Is there a complete gap above band 5 of a tetragonal lattice with space group P4₂?

An atom in the infinite continuum has H = −∇² + V with

V = −0.8 (cos x + cos y) + 0.8 (cos x cos z − cos y cos z) − 0.6 (cos x sin z − cos y sin z) + sin x sin y cos z.

The coordinates are the phases bᵢ·r of the cell's reciprocal basis, so ∇² = ∂x² + ∂y² + 0.75∂z², with energies in units of ħ²b₁²/2m. Reciprocal vectors G = (h, j, l) have integer entries, and |G|² = h² + j² + 0.75l². Bound Δ = min E₆(k) − max E₅(k), over the whole Brillouin zone of the primitive cell.

Bounds are rounded outwards (lower ones down, upper ones up), and squared distances are rounded up. Percentages and bounds on Δ come from the printed numbers, unless marked “before rounding” or “by slope”.

Term by term V ≥ −(0.8×2 + 0.8×2 + 0.6×2 + 1×1) = −5.4, and subdividing the cell proves V ≥ v = −2.05.

Symmetry and time reversal leave 1/8 of the zone, a polyhedron with corners Γ = (0, 0, 0), Z = (0, 0, 1/2), M = (1/2, 1/2, 0), M′ = (1/2, −1/2, 0), A = (1/2, 1/2, 1/2) and A′ = (1/2, −1/2, 1/2), where |k|² ≤ 11/16. Plane waves up to a cutoff give upper bounds. On the rest H(k) ≥ d(G) = (|G| − |k|max)² − 2.05. If every d exceeds 1, subtracting Σ V|G⟩⟨G|V/(d − 1) over them (Schur) gives a lower matrix, whose levels below 1 are lower bounds at every k. Where a coarse search puts the edges, the two matrices give:

G² up to | waves | least d | E₅ at (1/4, 1/4, 1/2) | E₆ at (0, 0, 1/4)
3 | 29 | (√4 − 0.829)² − 2.05 ≈ −0.7 | ≤ 0.823, no lower bound | ≤ 0.539, no lower bound
5.75 | 81 | (√6.75 − 0.829)² − 2.05 ≈ 1.1 | [−0.030, 0.639] | [0.201, 0.471]
9.75 | 147 | (√10 − 0.829)² − 2.05 ≈ 3.4 | [0.6208, 0.6258] | [0.4570, 0.4598]
14.75 | 277 | (√15.75 − 0.829)² − 2.05 ≈ 7.8 | [0.623859, 0.623948] | [0.458940, 0.459002]

With 277 waves, the symmetry points and corners show that Δ ≤ 0.461 − 0.593 = −0.132:

k | levels for V = 0 | lower bands, roughly | E₅ | E₆
Γ | 0, 3/4 (×2), 1 (×4) | −0.69, −0.20, 0.16, 0.38 | [0.379, 0.380] | [0.460, 0.461]
Z | 3/16 (×2), 19/16 (×8) | −0.53, −0.53, 0.37, 0.43 | [0.425, 0.426] | [0.464, 0.465]
X = (1/2, 0, 0) | 1/4 (×2), 1 (×4) | −0.62, −0.21, −0.03, 0.22 | [0.388, 0.390] | [0.618, 0.620]
R = (1/2, 0, 1/2) | 7/16 (×4), 23/16 (×8) | −0.51, −0.35, −0.20, 0.40 | [0.454, 0.455] | [0.666, 0.667]
M | 1/2 (×4), 5/4 (×8) | −0.51, −0.20, −0.20, 0.14 | [0.276, 0.277] | [0.892, 0.893]
A | 11/16 (×8) | −0.33, −0.33, −0.21, −0.16 | [0.593, 0.594] | [0.837, 0.839]

In between, use that H(k) − |k|² is affine in k. Cut the domain into eight cells and freeze the five lowest states of each centre. Their top Ritz value is at least E₅ and convex in k, so the corners prove E₅ ≤ 1.192:

corners (worst 6 cells) | top Ritz value there
Γ, (1/2, 0, 1/4), (1/2, 0, 1/2), A′ | 0.733, 0.450, 0.644, 1.192
Γ, Z, A, (1/2, 0, 1/2) | 0.765, 0.624, 1.161, 0.593
Γ, (1/2, 0, 1/4), M′, A′ | 0.666, 0.632, 0.407, 1.155
Γ, M, A, (1/2, 0, 1/4) | 0.668, 0.420, 1.148, 0.622
Γ, (1/2, 0, 1/4), A, (1/2, 0, 1/2) | 0.780, 0.462, 1.126, 0.611
Γ, M, M′, (1/2, 0, 1/4) | 0.548, 0.918, 0.922, 0.471

For E₆, cut the domain afresh, and in each cell add to the lower matrix a large multiple of the projector on the centre's five lowest states. That has rank five, so the least eigenvalue μ is still at most E₆. For any point c, μ − |k − c|² is concave in k, so its least value at the corners bounds the whole cell. With rounded entries this gives E₆ ≥ 0.239:

corners (worst 6 cells) | μ there | c | squared distance to c | least difference
Γ, (1/2, 0, 1/4), A, (1/2, 0, 1/2) | 0.323, 0.663, 0.539, 0.598 | (0.17, 0.17, 0.17) | 0.080, 0.143, 0.300, 0.220 | 0.239
Γ, M, M′, (1/2, 0, 1/4) | 0.406, 0.514, 0.500, 0.640 | (0.4, −0.01, 0) | 0.161, 0.271, 0.251, 0.057 | 0.243
Γ, Z, (1/2, 0, 1/2), A′ | 0.354, 0.414, 0.615, 0.530 | (0.19, −0.19, 0.19) | 0.100, 0.145, 0.205, 0.265 | 0.254
Γ, (1/2, 0, 1/4), (1/2, 0, 1/2), A′ | 0.368, 0.676, 0.622, 0.508 | (0.2, −0.2, 0.2) | 0.110, 0.132, 0.198, 0.248 | 0.258
Γ, M, A, (1/2, 0, 1/4) | 0.394, 0.776, 0.474, 0.534 | (0.22, 0.22, 0.22) | 0.134, 0.194, 0.216, 0.128 | 0.258
Γ, (1/2, 0, 1/4), M′, A′ | 0.408, 0.524, 0.786, 0.468 | (0.23, −0.23, 0.23) | 0.146, 0.127, 0.186, 0.201 | 0.262

Conversely, E₅ ≥ 0.65704 at about (0.499, 0.499, 0.286) and E₆ ≤ 0.45071 at about (0, 0, 0.368), both found by the bisection below, so Δ ≤ −0.20633. The slack is the distance to that, as a share of its size. Now bisect the worst cell repeatedly, each half keeping its parent's bound if that is better. Here the corner values and distances aren't rounded. For comparison, the last column uses only that √(E + 2.05) has slope at most 1 in k, with at least as many cells.

cells | max E₅ ≤ | min E₆ ≥ | Δ ≥ | slack | time | Δ ≥, by slope
3 + 3 | 1.623 | −0.151 | −1.774 | 760% | 0.4 s | −4.170
8 + 8 | 1.192 | 0.242 | −0.950 | 360% | 1.4 s | −2.991
40 + 40 | 0.772 | 0.414 | −0.358 | 74% | 8.0 s | −1.658
200 + 200 | 0.684 | 0.441 | −0.243 | 18% | 47 s | −0.906
800 + 800 | 0.65743 | 0.45061 | −0.20682 | 0.24% | 190 s | −0.536

So −0.20682 ≤ Δ ≤ −0.20633, and the bands overlap. Before rounding, the cutoff's uncertainty in the two levels behind the upper bound makes up 52% of this interval. Discarding the cells whose bounds rule them out puts the minimum within 0.23 of (0, 0, 0.368), up to symmetry. The symmetry points and corners alone overestimate Δ by at least 0.46 − 0.594 + 0.2063 = 0.0723.

The same proof at other depths gives:

V scaled by | max E₅ | min E₆ | Δ
0.5 | [1.009, 1.029] | [0.851, 0.859] | [−0.178, −0.150]
1 | [0.65704, 0.65743] | [0.45061, 0.45071] | [−0.20682, −0.20633]
1.5 | [0.260, 0.268] | [−0.163, −0.151] | [−0.431, −0.411]
2 | [−0.220, −0.214] | [−0.825, −0.813] | [−0.611, −0.593]